The Hartree–Fock weight in HSiC⁻, from energy moments

HSiC⁻ is linear, in the order H–Si–C along z. It has Si–H = 1.52 Å and Si–C = 1.69 Å. Ĥ is the Coulomb Hamiltonian of 10 electrons (12 more are frozen) in 9 orbitals: 5σ² 6σ² 7σ² 2π⁴ of Hartree–Fock (RHF) in aug-cc-pVDZ, and the span of their 4 most occupied MP2 natural virtuals. Its rounded integrals define a finite-basis problem, not the continuum one. Energies are in mEh, with totals counted from E(RHF) = −327.176 Eh. The Fock levels are 5σ −607 (59% on C), 6σ −412 (46% on H), 7σ −166 (74% on C), 2π −85 (55% on Si), 3π 355 (65% on C), 8σ 390 and 9σ 682. Percentages are uncertified weights of orbitals on atoms and, below, of vectors in excitations i → a of the RHF determinant (only the largest are listed).

ψ is the lowest of 1436 ¹A₁ states (in C₂v), with energy E₀. Bound w = |⟨Φ|ψ⟩|², for the RHF determinant Φ, from its Lanczos coefficients a_k (diagonal) and b_k, which encode its energy moments, and a sharp floor under the second level. Bounds are rounded outwards. Widths are taken from the printed bounds; other table entries, intermediate steps and diagnostics use unrounded values.

As exceptions, (V/D)², the share of the variance and the share of the slack come from the printed numbers.

The second ¹A₁ level (91% 2π → 3π), rounded down, is β = 63. A verified Cholesky factorization of Ĥ − β plus a rank-one term proves that only ψ lies below it (this step needs the whole matrix, and is not timed below). So w is Φ's whole weight below 63. These are the heaviest excitations in ψ, each with the norm V and mean energy D of its part of ĤΦ, and the first-order weight (V/D)² (all uncertified):
excitation | coupling V | energy D | (V/D)² | weight in ψ
2π² → 3π² | 210 | 740 | 0.081 | 0.058
7σ 2π → 3π 8σ | 171 | 760 | 0.051 | 0.025
5σ 2π → 3π 8σ | 123 | 1124 | 0.012 | 0.0070
7σ² → 8σ² | 69 | 678 | 0.010 | 0.0046
2π → 3π | 0 | – | 0 | 0.0036

Their V² make up 60% of the variance, b₁² = 392.78². With a₁ = 0, Cantelli's inequality gives w ≥ 63²/(63² + 392.78²) ≈ 0.025. Next, a₂ = 1374.35, so the Ritz values are 687.175 ∓ √(687.175² + 392.78²) = −104.33 and 1478.68. As E₀ is below the first, averaging (Ĥ − 1478.68)² in Φ gives w ≤ (392.78² + 1478.68²)/1583.01² ≈ 0.935 (Gauss). For the other side, the pivots of the Lanczos matrix minus β start from d₁ = −63, with d₂ = 1374.35 − 63 + 392.78²/63 = 3760.2. Closing the chain with a* = β + b₂²/d₂ = 63 + 758.19²/3760.2 = 215.9 makes β an eigenvalue, with the levels −290.8, 63 and 1818 (Gauss–Radau) and the lowest eigenvector (1, −0.7403, 1.1079). No spectrum with these moments has less weight below β (Chebyshev–Markov–Stieltjes), so w ≥ 1/(1 + 0.7403² + 1.1079²) ≈ 0.360.

Repeating this for 10 steps (17 ms to find a_k and b_k), the lowest levels also enclose E₀ (Lehmann, Ritz). The last column uses the uncertified w = 0.8600:
k | a_k | b_k | d_k | a* | E₀ ≥ | E₀ ≤ | w ≥ | w ≤ | width/(1 − w)
1 | 0 | 393 | −63 | −2386 | −2448.9 | 0 | 0.025 | 1 | 7.0
2 | 1374 | 758 | 3760 | 216 | −290.8 | −104.3 | 0.360 | 0.935 | 4.1
3 | 2211 | 1069 | 1995 | 636 | −165.2 | −123.2 | 0.670 | 0.902 | 1.7
4 | 2436 | 1301 | 1800 | 1003 | −142.8 | −128.6 | 0.787 | 0.887 | 0.71
5 | 2588 | 1340 | 1585 | 1197 | −136.9 | −131.0 | 0.828 | 0.878 | 0.36
6 | 3025 | 1785 | 1829 | 1805 | −135.0 | −132.0 | 0.843 | 0.872 | 0.21
7 | 3800 | 1838 | 1994 | 1756 | −134.2 | −132.6 | 0.851 | 0.868 | 0.12
8 | 3109 | 1345 | 1353 | 1400 | −133.76 | −133.05 | 0.8552 | 0.8642 | 0.064
9 | 2900 | 1439 | 1499 | 1443 | −133.59 | −133.25 | 0.8573 | 0.8622 | 0.035
10 | 2941 | 1260 | 1498 | 1124 | −133.50 | −133.34 | 0.8586 | 0.8610 | 0.017

At k = 3, 82% of the slack is in the lower bound, whose spectrum puts 0.26 at 63. The true second level has no weight, and the heaviest excited levels have 0.017 at 100 (48% 7σ → 8σ), 0.012 at 174 (77% 2π² → 3π²) and 0.0099 at 651 (15% 6σ 2π² → 3π² 8σ), uncertified. Lowering β to −35 or −94 would leave w ≥ 0.363 or 0.046. Knowing E₀ = −133.41 would give Eckart's w ≥ 63/196.41 ≈ 0.320, and Gordon's w ≤ 1/(1 + (133.41/392.78)²) ≈ 0.897, and then [0.767, 0.878] at k = 2, [0.834, 0.869] at k = 3 and [0.850, 0.865] at k = 4.

Varying Si–C, with new orbitals each time:
Si–C | b₁ | a₂ | b₂ | β | w ≥ (Cantelli) | w at k = 2 | w later | heaviest excitation
1.50 Å | 392 | 1436 | 751 | 113 | 0.076 | [0.499, 0.939] | [0.8819, 0.8859] at k = 8 | 4.5% 2π² → 3π²
1.69 Å | 393 | 1374 | 758 | 63 | 0.025 | [0.360, 0.935] | [0.8573, 0.8622] at k = 9 | 5.8% 2π² → 3π²
2.00 Å | 405 | 1291 | 801 | −8 | none | [0.140, 0.924] | [0.8028, 0.8073] at k = 11 | 9.3% 2π² → 3π²
2.30 Å | 396 | 1134 | 776 | −55 | none | [0.043, 0.910] | [0.7247, 0.7283] at k = 13 | 15% 2π² → 3π²
2.70 Å | 359 | 948 | 681 | −81 | none | [0.010, 0.899] | [0.6032, 0.6081] at k = 14 | 25% 2π² → 3π²

So w falls at each step from 1.50 Å to 2.70 Å.